Temple's inequality by Wick ordering in two dimensions

(a) A particle in two dimensions has H = −∇² + V with V = x⁴/5 + y⁴/4 + x² − xy/5 + y² (ħ²/2m = 1). E₀ is its lowest energy. Enclose E₀ from the mean and variance of H in a Gaussian.
(b) As in (a), with V = x⁴/4 + y⁴/4 + x² − xy/5 + y².
(c) As in (a), with V = 2x⁴ + y⁴/4 + x² − xy/5 + y².

Bounds are rounded outwards (lower ones down, upper ones up), and energy variances are rounded up. Gaps and percentages come from the rounded numbers as printed.

(a) The ground state is unchanged by every reversal of coordinates that keeps V; let E₁ be the next such level. With V₀ = 25x²/16 + 25y²/16,
  V − V₀ = (1/5)(x² − y²/8 − 45/32)² + (79/320)(y² − 437/316)² + (1/20)(xy − 2)² + y²/20 − 2699/2528
V₀'s first such excited state is the one that grows as x² times its Gaussian, at 5/4 + 5/4 + 5/2 + 5/2 = 15/2, so E₁ ≥ 15/2 − 2699/2528 > 32/5 = ρ. If E₁ ≥ ρ, then (H − E₀)(H − ρ) ≥ 0, so a state of mean energy η < ρ and variance σ² gives Temple's bounds η − σ²/(ρ − η) ≤ E₀ ≤ η.

If a Gaussian φ² gives x the variance α, the Wick powers :x²: = x² − α, :x³: = x³ − 3αx and :x⁴: = x⁴ − 6αx² + 3α² are orthogonal, with ⟨(:xⁿ:)²⟩ = n!αⁿ. Mixed powers are their products. In them, the constant term of Hφ/φ is η and the rest gives σ².

Take φ = e^(−3x²/4 − 3y²/4), with variances (1/3, 1/3). Then
  Hφ/φ = x⁴/5 + y⁴/4 − 5x²/4 − xy/5 − 5y²/4 + 3
    = (1/5):x⁴: + (1/4):y⁴: − (17/20):x²: − (1/5):xy: − (3/4):y²: + 139/60
  σ² = (1/5)²(8/27) + (1/4)²(8/27) + (17/20)²(2/9) + (1/5)²(1/9) + (3/4)²(2/9) ≤ 0.321
with 50% of that from :x²:. So η = 139/60 and E₀ ≥ 139/60 − 0.321/(32/5 − 139/60) > 2.2380.

Take φ = e^(−5x²/8 − 5y²/8), with variances (2/5, 2/5). Then
  Hφ/φ = x⁴/5 + y⁴/4 − 9x²/16 − xy/5 − 9y²/16 + 5/2
    = (1/5):x⁴: + (1/4):y⁴: − (33/400):x²: − (1/5):xy: + (3/80):y²: + 1133/500
  σ² = (1/5)²(384/625) + (1/4)²(384/625) + (33/400)²(8/25) + (1/5)²(4/25) + (3/80)²(8/25) ≤ 0.0721
with 53% of that from :y⁴:. So η = 1133/500 and E₀ ≥ 1133/500 − 0.0721/(32/5 − 1133/500) > 2.2485.

So 2.2485 ≤ E₀ ≤ 2.2660, a gap of 0.77% of the zero-point energy. Numerically (uncertified) E₀ ≈ 2.25885. On the same scale the lower bounds 2.2380 and 2.2485 miss it by 0.92% and 0.46%, and the upper bounds 2.3167 and 2.2660 by 2.6% and 0.32%.

(b) With V₀ = 16x²/9 + 16y²/9,
  V − V₀ = (1/4)(x² − y²/5 − 14/9)² + (6/25)(y² − 35/18)² + (1/10)(xy − 1)² − 653/405
V₀'s first such excited state is the one that grows as x² times its Gaussian, at 4/3 + 4/3 + 8/3 + 8/3 = 8, so E₁ ≥ 8 − 653/405 > 63/10 = ρ.

Take φ = e^(−3x²/4 − 3y²/4), with variances (1/3, 1/3). Then
  Hφ/φ = x⁴/4 + y⁴/4 − 5x²/4 − xy/5 − 5y²/4 + 3
    = (1/4):x⁴: + (1/4):y⁴: − (3/4):x²: − (1/5):xy: − (3/4):y²: + 7/3
  σ² = (1/4)²(8/27) + (1/4)²(8/27) + (3/4)²(2/9) + (1/5)²(1/9) + (3/4)²(2/9) ≤ 0.292
with 43% of that from :x²:. So η = 7/3 and E₀ ≥ 7/3 − 0.292/(63/10 − 7/3) = 20168/8925 > 2.2597.

Take φ = e^(−2x²/3 − 2y²/3), with variances (3/8, 3/8). Then
  Hφ/φ = x⁴/4 + y⁴/4 − 7x²/9 − xy/5 − 7y²/9 + 8/3
    = (1/4):x⁴: + (1/4):y⁴: − (31/144):x²: − (1/5):xy: − (31/144):y²: + 881/384
  σ² = (1/4)²(243/512) + (1/4)²(243/512) + (31/144)²(9/32) + (1/5)²(9/64) + (31/144)²(9/32) ≤ 0.0911
with 33% of that from :x⁴:. So η = 881/384 and E₀ ≥ 881/384 − 0.0911/(63/10 − 881/384) > 2.2715.

So 2.2715 ≤ E₀ ≤ 2.2943, a gap of 1.0% of the zero-point energy. Numerically (uncertified) E₀ ≈ 2.28252. On the same scale the lower bounds 2.2597 and 2.2715 miss it by 1.0% and 0.48%, and the upper bounds 2.3334 and 2.2943 by 2.2% and 0.52%.

(c) With V₀ = 9x²/4 + 9y²/4,
  V − V₀ = 2(x² − y²/20 − 5/16)² + (49/200)(y² − 75/28)² + (1/5)(xy − 1/2)² − 641/320
V₀'s first such excited state is the one that grows as x² times its Gaussian, at 3/2 + 3/2 + 3 + 3 = 9, so E₁ ≥ 9 − 641/320 > 69/10 = ρ.

Take φ = e^(−x² − y²/2), with variances (1/4, 1/2). Then
  Hφ/φ = 2x⁴ + y⁴/4 − 3x² − xy/5 + 3
    = 2:x⁴: + (1/4):y⁴: − (1/5):xy: + (3/4):y²: + 45/16
  σ² = 2²(3/32) + (1/4)²(3/2) + (1/5)²(1/8) + (3/4)²(1/2) ≤ 0.755
with 50% of that from :x⁴:. So η = 45/16 and E₀ ≥ 45/16 − 0.755/(69/10 − 45/16) = 68743/26160 > 2.627.

Take φ = e^(−x² − 2y²/3), with variances (1/4, 3/8). Then
  Hφ/φ = 2x⁴ + y⁴/4 − 3x² − xy/5 − 7y²/9 + 10/3
    = 2:x⁴: + (1/4):y⁴: − (1/5):xy: − (31/144):y²: + 2129/768
  σ² = 2²(3/32) + (1/4)²(243/512) + (1/5)²(3/32) + (31/144)²(9/32) ≤ 0.422
with 89% of that from :x⁴:. So η = 2129/768 and E₀ ≥ 2129/768 − 0.422/(69/10 − 2129/768) > 2.669.

So 2.669 ≤ E₀ ≤ 2.773, a gap of 3.8% of the zero-point energy. Numerically (uncertified) E₀ ≈ 2.7488. On the same scale the lower bounds 2.627 and 2.669 miss it by 4.4% and 2.9%, and the upper bounds 2.813 and 2.773 by 2.3% and 0.88%.